Slowest relaxation of a stirred mixture of 4 species

N particles react by
2A ⇌ A + B, k = 2 forward, 2 back
2A ⇌ 2B, k = 3 forward, 3 back
A + B ⇌ 2B, k = 2 forward, 2 back
A + C ⇌ B + C, k = 1 forward, 1 back
A + D ⇌ B + D, k = 3 forward, 3 back
B + D ⇌ 2C, k = 18 forward, 4 back
at rates k·nn′/N, or k·n(n − 1)/N for like reactants. Bound the master equation's least nonzero decay rate Δ, over all compositions, as N → ∞.

All bounds are rounded outwards (lower ones down, upper ones up). The percentage width comes from the printed bounds.

Write dp/dt = −Hp/N. Detailed balance holds at A:B:C:D = 1:1:3:2, so H is similar to a sum of positive terms hᵢⱼ, one for each pair of particles. It conserves n(C) + 2n(D). Two particles: H = [[10,−2,−6], [−4,4,−4], [−6,−2,10]] on AA,AB,BB; H = [[1,−1], [−1,1]] on AC,BC; H = [[3,−3,0], [−3,21,−8], [0,−18,8]] on AD,BD,CC; and H = 0 on any other pair. So a pair term has norm at most 28.41.

Upper bounds. The fractions obey a′ = −8a² − ac − 3ad + 8b² + bc + 3bd, b′ = 8a² + ac + 3ad − 8b² − bc − 21bd + 4c², c′ = 36bd − 8c², d′ = −18bd + 4c². Near an equilibrium, linear observables are eigenfunctions up to an error of order 1/√N, so each nonzero eigenvalue x of the linearized dynamics is at least Δ. Among the species present, its matrix is minus the Jacobian. For absent species it is instead minus the rate matrix of one such particle in that background, which counts as lost when a reaction leaves two of them. A search for equilibria with low x gave these examples. By composition A:B:C:D,
0:0:0:1 has [[3,−3,0,0], [−3,21,0,0], [0,0,0,0], [0,0,0,0]], x²(x² − 24x + 54) = 0, so Δ ≤ 12 − 3√10 ≤ 2.51317.
1:1:0:0 has [[8,−8,0,0], [−8,8,0,0], [0,0,0,0], [0,0,0,9]], x²(x − 9)(x − 16) = 0, so Δ ≤ 9.
1:1:18:72 has [[125,−125,0,0], [−125,773,−72,9], [0,−1296,144,−18], [0,648,−72,9]]/46, x²(1058x² − 24173x + 59625) = 0, so Δ ≤ 2.813.
1:1:3:2 has [[25,−25,0,0], [−25,61,−24,18], [0,−72,48,−36], [0,36,−24,18]]/7, x²(7x² − 152x + 600) = 0, so Δ ≤ (76 − 2√394)/7 ≤ 5.186.
1:1:6:8 has [[23,−23,0,0], [−23,95,−24,9], [0,−144,48,−18], [0,72,−24,9]]/8, x²(32x² − 700x + 2139) = 0, so Δ ≤ 3.673.

Lower bounds. H² sums products of pair terms that coincide (≥ 0), share one particle (T) or are disjoint (R ≥ 0). If T + tR ≥ κH for n particles and some fixed t, averaging over the n-subsets of N particles gives T + tR(n − 3)/(N − 3) ≥ κH(N − 2)/(n − 2). For large N the left side is at most H², so Δ ≥ κ/(n − 2). For n = 3, κ is the least generalized eigenvalue away from the zero mode. On the classes of connected states on which H acts:
AAA,AAB,ABB,BBB: H = [[30,−4,−6,0], [−12,18,−8,−18], [−18,−8,18,−12], [0,−6,−4,30]], T = [[624,−112,−144,144], [−336,336,−80,−432], [−432,−80,336,−336], [144,−144,−112,624]], (κ − 16)²(5κ − 128) = 0, κ = 16
AAC,ABC,BBC: H = [[12,−3,−6], [−6,6,−6], [−6,−3,12]], T = [[50,−18,−14], [−36,36,−36], [−14,−18,50]], (9κ − 32)(κ − 6) = 0, κ = 32/9
AAD,ABD,ACC,BBD,BCC: H = [[16,−5,0,−6,0], [−10,28,−8,−10,0], [0,−18,10,0,−2], [−6,−5,0,52,−8], [0,0,−2,−36,10]], T = [[162,−102,16,−246,48], [−204,384,−72,−564,72], [72,−162,36,252,−36], [−246,−282,56,1746,−264], [216,162,−36,−1188,180]], 79κ⁴ − 3876κ³ + 39216κ² + 9756κ − 45360 = 0, κ = −1.136
ACD,BCD,CCC: H = [[4,−4,0], [−4,22,−24], [0,−18,24]], T = [[12,−30,24], [−30,336,−408], [18,−306,384]], 2κ² − 38κ + 87 = 0, κ = (19 − √187)/2
ADD,BDD,CCD: H = [[6,−6,0], [−6,42,−8], [0,−36,8]], T = [[36,−144,24], [−144,900,−168], [108,−756,144]], κ² − 24κ + 54 = 0, κ = 12 − 3√10
That proves nothing.
For n = 4, t = 1, κ is the least generalized eigenvalue away from the zero mode. On the worst classes of connected states on which H acts:
AAAD,AABD,AACC,ABBD,ABCC,BBBD,BBCC: H = [[39,−7,0,−6,0,0,0], [−21,45,−8,−14,0,−18,0], [0,−18,22,0,−4,0,−6], [−18,−14,0,63,−8,−21,0], [0,0,−8,−36,16,0,−8], [0,−6,0,−7,0,93,−8], [0,0,−6,0,−4,−54,22]], T + R = [[1290,−400,32,−402,48,252,0], [−1200,1782,−304,−1052,120,−1854,192], [216,−684,336,396,−108,648,−120], [−1206,−1052,176,3294,−400,−2712,208], [648,540,−216,−1800,360,1188,−216], [252,−618,96,−904,88,7122,−688], [0,432,−120,468,−108,−4644,624]], κ = 5.256
AACD,ABCD,ACCC,BBCD,BCCC: H = [[18,−6,0,−6,0], [−12,30,−24,−12,0], [0,−18,27,0,−3], [−6,−6,0,54,−24], [0,0,−3,−36,27]], T + R = [[248,−162,72,−248,144], [−324,828,−672,−756,288], [108,−504,540,324,−156], [−248,−378,216,2552,−1248], [216,216,−156,−1872,972]], 147κ⁴ − 13118κ³ + 350722κ² − 3181592κ + 7934592 = 0, κ = 4.019
AADD,ABDD,ACCD,BBDD,BCCD,CCCC: H = [[22,−8,0,−6,0,0], [−16,52,−8,−16,0,0], [0,−36,13,0,−5,0], [−6,−8,0,94,−8,0], [0,0,−5,−72,31,−48], [0,0,0,0,−18,48]], T + R = [[432,−384,40,−456,48,0], [−768,1992,−288,−1920,144,0], [360,−1296,252,936,−144,96], [−456,−960,104,7056,−768,384], [432,648,−144,−6912,1620,−2400], [0,0,36,1296,−900,1920]], κ = 4.452
ADDD,BDDD,CCDD: H = [[9,−9,0], [−9,63,−8], [0,−54,8]], T + R = [[108,−432,48], [−432,2700,−336], [324,−2268,288]], κ² − 48κ + 216 = 0, κ = 24 − 6√10
So Δ ≥ 2.00.

Lower bounds on Δ as n grows. Knabe's version uses only the n-particle gap ε and the pair term's norm, and the other columns are κ/(n − 2):
n | largest matrix | gap ε of H ≥ | Knabe (ε − 28.41)/(n − 2) | t = 0 | t = 1 | t = 100 | seconds
3 | 5 | 6 | none | fails (≈ −1.1) | fails (≈ −1.1) | fails (≈ −1.1) | 0.02
4 | 7 | 8.855 | none | 1.66 | 2.00 | 2.51316 | 0.06
5 | 9 | 11.4 | none | 2.18 | 2.51316 | 2.51316 | 0.07
7 | 15 | 16.46 | none | 2.51316 | 2.51316 | 2.51316 | 0.1
10 | 26 | 24.03 | none | 2.51316 | 2.51316 | 2.51316 | 0.2
15 | 51 | 36.61 | 41/65 | 2.51316 | 2.51316 | 2.51316 | 0.4
25 | 126 | 61.76 | 29/20 | 2.51316 | 2.51316 | 2.51316 | 2

So 2.51316 ≤ Δ ≤ 2.51317, a width of under 0.001% of the upper bound. A worst state (uncertified) at n = 25, t = 100 has mean composition 4:<1:<1:96%, against 0:0:0:100% for the best equilibrium above.